Ground-state bootstrap of a soft mode with three components

On the whole of ℝ³, with ħ = 1, H = ½(p_x² + p_y² + p_z²) + V and
  V = 2(x² + y² + z²) + 0.1(x² + y² + z²)² + (x²y² + x²z² + y²z²) + 0.1(x² + y² + z²)³ + x.
Bound the ground energy E₀ on both sides.

Bounds, including derived ones, are rounded outwards (lower ones down, upper ones up). Widths and growth factors come from the printed numbers.

Expanded, V = 0.1x⁶ + 0.3x⁴y² + 0.3x⁴z² + 0.3x²y⁴ + 0.6x²y²z² + 0.3x²z⁴ + 0.1y⁶ + 0.3y⁴z² + 0.3y²z⁴ + 0.1z⁶ + 0.1x⁴ + 1.2x²y² + 1.2x²z² + 0.1y⁴ + 1.2y²z² + 0.1z⁴ + 2x² + 2y² + 2z² + x. The ground state is invariant under z → −z, y → −y and (y, z) → (z, y). The partial derivatives of V are
  V_x = 0.6x⁵ + 1.2x³y² + 1.2x³z² + 0.6xy⁴ + 1.2xy²z² + 0.6xz⁴ + 0.4x³ + 2.4xy² + 2.4xz² + 4x + 1
  V_y = 0.6x⁴y + 1.2x²y³ + 1.2x²yz² + 0.6y⁵ + 1.2y³z² + 0.6yz⁴ + 2.4x²y + 0.4y³ + 2.4yz² + 4y
  V_z = 0.6x⁴z + 1.2x²y²z + 1.2x²z³ + 0.6y⁴z + 1.2y²z³ + 0.6z⁵ + 2.4x²z + 2.4y²z + 0.4z³ + 4z
Stationarity, ⟨[H, O]⟩ = 0, gives
  O = xp_x: ⟨p_x²⟩ = 0.6⟨x⁶⟩ + 1.2⟨x⁴y²⟩ + 1.2⟨x⁴z²⟩ + 0.6⟨x²y⁴⟩ + 1.2⟨x²y²z²⟩ + 0.6⟨x²z⁴⟩ + 0.4⟨x⁴⟩ + 2.4⟨x²y²⟩ + 2.4⟨x²z²⟩ + 4⟨x²⟩ + ⟨x⟩
  O = yp_y: ⟨p_y²⟩ = 0.6⟨x⁴y²⟩ + 1.2⟨x²y⁴⟩ + 1.2⟨x²y²z²⟩ + 0.6⟨y⁶⟩ + 1.2⟨y⁴z²⟩ + 0.6⟨y²z⁴⟩ + 2.4⟨x²y²⟩ + 0.4⟨y⁴⟩ + 2.4⟨y²z²⟩ + 4⟨y²⟩
  O = p_x: 0.6⟨x⁵⟩ + 1.2⟨x³y²⟩ + 1.2⟨x³z²⟩ + 0.6⟨xy⁴⟩ + 1.2⟨xy²z²⟩ + 0.6⟨xz⁴⟩ + 0.4⟨x³⟩ + 2.4⟨xy²⟩ + 2.4⟨xz²⟩ + 4⟨x⟩ + 1 = 0
So E₀ = ⟨ε⟩, with ε = 0.4x⁶ + 1.2x⁴y² + 1.2x⁴z² + 1.2x²y⁴ + 2.4x²y²z² + 1.2x²z⁴ + 0.4y⁶ + 1.2y⁴z² + 1.2y²z⁴ + 0.4z⁶ + 0.3x⁴ + 3.6x²y² + 3.6x²z² + 0.3y⁴ + 3.6y²z² + 0.3z⁴ + 4x² + 4y² + 4z² + 1.5x.

Every state has ⟨O†O⟩ ≥ 0, and the ground state also has ⟨O†[H, O]⟩ ≥ 0, as O cannot lower its energy. For O = ∂_x + W, with a polynomial W, these are ⟨P⟩ ≥ 0 and ⟨N⟩ ≥ 0, where
  P = xV_x + W² − W_x, N = ½V_xx − 2WV_x + 0.5|∇W|², and likewise in the other variables.

From below:
  O = ∂_x + 0.43 + 2.2x − 0.02x² − 0.03y² − 0.03z² + 0.13x³ + 0.33xy² + 0.33xz²: P₁ = 0.6169x⁶ + 1.2858x⁴y² + 1.2858x⁴z² + 0.7089x²y⁴ + 1.4178x²y²z² + 0.7089x²z⁴ − 0.0052x⁵ − 0.021x³y² − 0.021x³z² − 0.0198xy⁴ − 0.0396xy²z² − 0.0198xz⁴ + 0.9724x⁴ + 3.8532x²y² + 3.8532x²z² + 0.0009y⁴ + 0.0018y²z² + 0.0009z⁴ + 0.0238x³ + 0.1518xy² + 0.1518xz² + 8.4328x² − 0.3558y² − 0.3558z² + 2.932x − 2.0151
  O = ∂_y + 2.2y − 0.02xy + 0.34x²y + 0.12y³ + 0.33yz²: P₂ = 0.7156x⁴y² + 1.2816x²y⁴ + 1.4244x²y²z² + 0.6144y⁶ + 1.2792y⁴z² + 0.7089y²z⁴ − 0.0136x³y² − 0.0048xy⁴ − 0.0132xy²z² + 3.8964x²y² + 0.928y⁴ + 3.852y²z² − 0.088xy² − 0.34x² + 8.48y² − 0.33z² + 0.02x − 2.2
  O = ∂_z + 2.2z − 0.02xz + 0.34x²z + 0.33y²z + 0.12z³: P₃ = 0.7156x⁴z² + 1.4244x²y²z² + 1.2816x²z⁴ + 0.7089y⁴z² + 1.2792y²z⁴ + 0.6144z⁶ − 0.0136x³z² − 0.0132xy²z² − 0.0048xz⁴ + 3.8964x²z² + 3.852y²z² + 0.928z⁴ − 0.088xz² − 0.34x² − 0.33y² + 8.48z² + 0.02x − 2.2
  ε − 0.502P₁ − 0.502P₂ − 0.502P₃ + 0.001V_x = 0.0903162x⁶ + 0.1952972x⁴y² + 0.1952972x⁴z² + 0.200769x²y⁴ + 0.2581668x²y²z² + 0.200769x²z⁴ + 0.0915712y⁶ + 0.2019738y⁴z² + 0.2019738y²z⁴ + 0.0915712z⁶ + 0.0032104x⁵ + 0.0185692x³y² + 0.0185692x³z² + 0.0129492xy⁴ + 0.034332xy²z² + 0.0129492xz⁴ − 0.1881448x⁴ − 0.2902992x²y² − 0.2902992x²z² − 0.1663078y⁴ − 0.2683116y²z² − 0.1663078z⁴ − 0.0115476x³ − 0.0296276xy² − 0.0296276xz² + 0.1080944x² + 0.0873116y² + 0.0873116z² + 0.012056x + 3.2213802
This is 3.22 plus a sum of squares, whose exact Gram blocks have sizes 8, 4 and 4.
Hence E₀ ≥ 3.22.

From above:
  O = ∂_x + 2.5x + 0.1xy² + 0.1xz²: N₄ = −0.12x⁶y² − 0.12x⁶z² − 0.24x⁴y⁴ − 0.48x⁴y²z² − 0.24x⁴z⁴ − 0.12x²y⁶ − 0.36x²y⁴z² − 0.36x²y²z⁴ − 0.12x²z⁶ − 3x⁶ − 6.08x⁴y² − 6.08x⁴z² − 3.48x²y⁴ − 6.96x²y²z² − 3.48x²z⁴ − 0.5x⁴ − 10.98x²y² − 10.98x²z² + 0.305y⁴ + 0.61y²z² + 0.305z⁴ − 0.2xy² − 0.2xz² − 19.4x² + 1.45y² + 1.45z² − 5x + 5.125
  O = ∂_y + 2.6y − 0.1x²y: N₅ = 0.12x⁶y² + 0.24x⁴y⁴ + 0.24x⁴y²z² + 0.12x²y⁶ + 0.24x²y⁴z² + 0.12x²y²z⁴ − 2.64x⁴y² − 6.16x²y⁴ − 5.76x²y²z² − 3.12y⁶ − 6.24y⁴z² − 3.12y²z⁴ + 0.305x⁴ − 9.86x²y² + 0.6x²z² − 0.58y⁴ − 10.68y²z² + 0.3z⁴ + 0.94x² − 20.2y² + 1.2z² + 5.38
  O = ∂_z + 2.6z − 0.1x²z: N₆ = 0.12x⁶z² + 0.24x⁴y²z² + 0.24x⁴z⁴ + 0.12x²y⁴z² + 0.24x²y²z⁴ + 0.12x²z⁶ − 2.64x⁴z² − 5.76x²y²z² − 6.16x²z⁴ − 3.12y⁴z² − 6.24y²z⁴ − 3.12z⁶ + 0.305x⁴ + 0.6x²y² − 9.86x²z² + 0.3y⁴ − 10.68y²z² − 0.58z⁴ + 0.94x² + 1.2y² − 20.2z² + 5.38
  −ε − 0.23N₄ − 0.23N₅ − 0.23N₆ + 0.08V_x = 0.29x⁶ + 0.8056x⁴y² + 0.8056x⁴z² + 1.0172x²y⁴ + 1.8504x²y²z² + 1.0172x²z⁴ + 0.3176y⁶ + 0.9528y⁴z² + 0.9528y²z⁴ + 0.3176z⁶ + 0.048x⁵ + 0.096x³y² + 0.096x³z² + 0.048xy⁴ + 0.096xy²z² + 0.048xz⁴ − 0.3253x⁴ + 1.0552x²y² + 1.0552x²z² − 0.30575y⁴ + 1.1725y²z² − 0.30575z⁴ + 0.032x³ + 0.238xy² + 0.238xz² + 0.0296x² + 0.0365y² + 0.0365z² − 0.03x − 3.57355
This is −3.65 plus a sum of squares, whose exact Gram blocks have sizes 8, 4 and 4.
Hence E₀ ≤ 3.65.

Give weight 1 to x, y and z and weight 3 to each momentum. Both conditions, for all O up to a total weight, and stationarity, for products of two such O, form a semidefinite program in the moments. Its least and greatest ⟨H⟩ bound E₀, and its duals are checked exactly. The width between the bounds is relative to the zero-point energy, E₀ − min V ≈ 3.37.

constraints | free moments | lower | upper | width | seconds
⟨V⟩ with position moments only | 19 | −0.1246 | none | — | 0.02
weight 3, without ⟨O†[H, O]⟩ ≥ 0 | 18 | 3.225 | none | — | 0.04
weight 3 (23 operators) | 24 | 3.225 | 3.37 | 0.043 | 0.06
weight 4 (47 operators) | 52 | 3.2419 | 3.2474 | 0.0016 | 0.2
weight 5 (86 operators) | 94 | 3.245045 | 3.245193 | 4.4×10⁻⁵ | 1
weight 6 (150 operators) | 150 | 3.24510537 | 3.2451078 | 7.2×10⁻⁷ | 5
weight 7 (249 operators) | 239 | 3.24510614 | 3.24510615 | 3.0×10⁻⁹ | 42

Trial states give E₀ ≤ 3.2530 (Hartree product) and E₀ ≤ 3.24510615 (24 oscillator states a variable). The bootstrap's upper bound passes the first at weight 4.

With constraints left out at weight 4, each bound's distance from the opposite end of the best interval, [3.24510614, 3.24510615], grows by the factor in brackets:

restriction | lower | upper
no O above weight 3 mixes variables | 3.227 (×5.6) | 3.36 (×50)
no O above weight 3 mixes three variables | 3.2418 (×1.0) | 3.2515 (×2.8)
⟨O†[H, O]⟩ ≥ 0 only to weight 3, stationarity kept | 3.229 (×5.0) | 3.2478 (×1.2)
⟨O†O⟩ only to weight 3 | 3.225 (×6.3) | 3.37 (×54)
no O of weight 4 acts on x | 3.226 (×6.0) | 3.35 (×46)

The same constraints bound other means. The further columns are uncertified.

mean of | certified at weight 4 | a loose optimum at weight 3, without ⟨O†[H, O]⟩ ≥ 0 | Hartree product state
x | [−0.1681, −0.1667] | −0.17 | −0.16
x² | [0.2302, 0.2318] | 0.23 | 0.23
y² | [0.2029, 0.2043] | 0.21 | 0.20
x²y² | [0.0438, 0.0459] | 0.046 | 0.046
y²z² | [0.0388, 0.0412] | 0.041 | 0.041
x⁴ | [0.1527, 0.1584] | 0.16 | 0.15
p_x² | [1.2345, 1.2392] | 1.22 | 1.24

O = y + 0.04xy − 0.04x²y − 0.04yz² has zero mean, ⟨O[H, O]⟩ ≤ 0.4773 and ⟨O²⟩ ≥ 0.1937, so E₁ − E₀ ≤ 2.465 (diagonalization gives 2.449). The variance of y is at least 0.202, so the dipole sum rule makes its polarizability at least 4 × 0.202² ≥ 0.163. The harmonic approximation min V + ½Σω, with min V ≈ −0.125 and ω ≈ 2.02, 2.04, 2.04, gives 2.925, which is provably too low.